A massless particle in a power-law potential: local-energy bounds for a nonlocal operator

In the continuum in three dimensions (ħ = c = 1), H = |p| + V(r), where |p| = √(−∇²) and V = r. Bound the lowest level E for ℓ = 0, ℓ = 1 and ℓ = 3. Gaps are relative to the kinetic energy.

Bounds are rounded outwards (lower ones down, upper ones up). Gaps come from the printed numbers.

Dividing out r^ℓ turns each sector into the radial problem in D = 3 + 2ℓ dimensions. The kernel of |p| is negative off the diagonal, so Barta's inequality survives: E ≥ inf L, with L = V + (|p|ψ)/ψ, for any positive ψ. Take ψ = z^h Q(z), with z = a²/(a² + r²), h = (D + 1)/2 and a polynomial Q. Since z^h is the Poisson kernel, |p| acts on it by a derivative in a, and further derivatives give |p|z^(h+j) = z^h Tⱼ(z)/a, with T₀ = 2hz − 1 and Tⱼ₊₁ = Tⱼ + [Tⱼ/2 − (1 − z)(hTⱼ + zTⱼ′)]/(h + j). For each number of terms, a is chosen anew and linear programs choose Q, which is rounded to integers, and interval arithmetic proves each infimum. The tables show L at a few radii, the Ritz upper bound from the same functions, and the gap between the two bounds.

For ℓ = 0, D = 3, and the recursion starts with T₀ = −1 + 4z, T₁ = −1/4 − 2z + 6z², T₂ = −1/8 − z/2 − 3z² + 8z³ and T₃ = −5/64 − z/4 − 3z²/4 − 4z³ + 10z⁴.
- a = 1.5 and Q = 1 give L = V + (−2 + 8z)/3 ≥ 2, tightest at r = 0. This ψ has ⟨|p|⟩ = 1 and ⟨V⟩ = 4/π ≈ 1.2732.
- a = 1.5 and Q = 3 + z give L = V + (−13 + 40z + 24z²)/(6Q) ≥ 2.11, tightest at r ≈ 0 and 1.4.
- a = 1 and Q = 19 − 26z + 12z² give L = V + (−14 + 122z − 192z² + 96z³)/Q ≥ 2.171, tightest at r ≈ 0.54 and 1.5.
- a = 1.5 and Q = 1 + 552z − 761z² + 353z³ give L = V + (−4573 − 51696z + 341136z² − 480000z³ + 225920z⁴)/(96Q) ≥ 2.209, tightest at r ≈ 0, 0.89 and 1.8.
- a = 1.2 and Q = 1 + 882z − 2807z² + 4043z³ − 2871z⁴ + 816z⁵ give L ≥ 2.2219, tightest at r ≈ 0.97 and 2.0.
terms | L(0.2) | L(0.6) | L(1.2) | L(2.5) | L(6) | lower | upper | gap | lower bound's time
1 | 2.15 | 2.23 | 2.16 | 2.54 | 5.49 | 2 | 2.274 | 24% | 3 ms
2 | 2.27 | 2.30 | 2.14 | 2.46 | 5.42 | 2.11 | 2.253 | 13% | 80 ms
3 | 2.386 | 2.180 | 2.200 | 2.463 | 5.408 | 2.171 | 2.2498 | 7.0% | 0.1 s
4 | 2.320 | 2.240 | 2.217 | 2.277 | 3.800 | 2.209 | 2.2325 | 2.1% | 0.2 s
6 | 2.2751 | 2.2291 | 2.2288 | 2.2614 | 3.673 | 2.2219 | 2.2324 | 0.94% | 0.2 s
With up to eight terms Ritz reaches 2.2324, which leaves a gap of 0.94% of the kinetic energy, itself about 1.12.

For ℓ = 1, D = 5, and the recursion starts with T₀ = −1 + 6z, T₁ = −1/6 − 2z + 8z², T₂ = −1/16 − 3z/8 − 3z² + 10z³ and T₃ = −1/32 − 3z/20 − 3z²/5 − 4z³ + 12z⁴.
- a = 1.5 and Q = 1 give L = V + (−2 + 12z)/3 ≥ 2.76, tightest at r ≈ 1.9. This ψ has ⟨|p|⟩ = 5/3 and ⟨V⟩ = 64/(15π) ≈ 1.3581.
- a = 2 and Q = 1 + 7z give L = V + (−13 − 48z + 336z²)/(12Q) ≥ 2.86, tightest at r ≈ 0 and 2.0.
- a = 1.5 and Q = 13 − 16z + 7z² give L = V + (−517 + 5154z − 7152z² + 3360z³)/(72Q) ≥ 2.923, tightest at r ≈ 1.5.
- a = 1.5 and Q = 15 + 2z − 29z² + 19z³ give L = V + (−6775 + 45132z + 43968z² − 175680z³ + 109440z⁴)/(720Q) ≥ 2.944, tightest at r ≈ 1.8.
- a = 1.5 and Q = 1 + 2577z − 8121z² + 11258z³ − 7676z⁴ + 2111z⁵ give L ≥ 2.975, tightest at r ≈ 1.2 and 1.9.
terms | L(0.3) | L(0.8) | L(1.5) | L(4) | L(8) | lower | upper | gap | lower bound's time
1 | 3.48 | 3.25 | 2.83 | 3.83 | 7.47 | 2.76 | 3.025 | 18% | 3 ms
2 | 3.08 | 3.11 | 2.93 | 3.68 | 7.13 | 2.86 | 2.997 | 9.2% | 80 ms
3 | 3.064 | 2.965 | 2.924 | 4.020 | 7.610 | 2.923 | 2.9990 | 5.1% | 0.1 s
4 | 3.205 | 2.953 | 2.956 | 3.921 | 7.520 | 2.944 | 2.9895 | 3.1% | 0.1 s
6 | 3.043 | 2.978 | 2.977 | 3.537 | 6.075 | 2.975 | 2.9875 | 0.84% | 0.2 s
With up to eight terms Ritz reaches 2.9874, which leaves a gap of 0.83% of the kinetic energy, itself about 1.49.

For ℓ = 3, D = 9, and the recursion starts with T₀ = −1 + 10z, T₁ = −1/10 − 2z + 12z², T₂ = −1/40 − z/4 − 3z² + 14z³ and T₃ = −1/112 − z/14 − 3z²/7 − 4z³ + 16z⁴.
- a = 2 and Q = 1 give L = V + (−1 + 10z)/2 ≥ 3.94, tightest at r ≈ 2.4. This ψ has ⟨|p|⟩ = 9/4 and ⟨V⟩ = 65536/(11025π) ≈ 1.8921.
- a = 2 and Q = 2 − z give L = V + (−19 + 220z − 120z²)/(20Q) ≥ 4, tightest at r ≈ 2.3.
- a = 2 and Q = 10 − 15z + 7z² give L = V + (−347 + 5130z − 8040z² + 3920z³)/(80Q) ≥ 4.052, tightest at r ≈ 1.9.
- a = 2 and Q = 4 + 15z − 39z² + 23z³ give L = V + (−2649 + 10140z + 160800z² − 357280z³ + 206080z⁴)/(1120Q) ≥ 4.077, tightest at r ≈ 1.2 and 2.4.
- a = 2.5 and Q = 6 − 143z + 1391z² − 2509z³ + 1721z⁴ − 364z⁵ give L ≥ 4.1011, tightest at r ≈ 1.6 and 2.6.
terms | L(0.4) | L(1.2) | L(2.5) | L(5) | L(12) | lower | upper | gap | lower bound's time
1 | 4.71 | 4.38 | 3.95 | 5.19 | 11.64 | 3.94 | 4.143 | 9.9% | 3 ms
2 | 4.33 | 4.28 | 4.01 | 5.24 | 11.67 | 4 | 4.124 | 6.0% | 70 ms
3 | 4.287 | 4.088 | 4.091 | 5.338 | 11.721 | 4.052 | 4.1170 | 3.2% | 0.1 s
4 | 4.942 | 4.078 | 4.079 | 5.157 | 11.538 | 4.077 | 4.1099 | 1.6% | 0.2 s
6 | 4.301 | 4.1232 | 4.1017 | 4.398 | 10.023 | 4.1011 | 4.10884 | 0.38% | 0.2 s
With up to eight terms Ritz reaches 4.10884, which leaves a gap of 0.38% of the kinetic energy, itself about 2.05.

The step from ℓ = 0 to ℓ = 1 is between 0.742 and 0.766.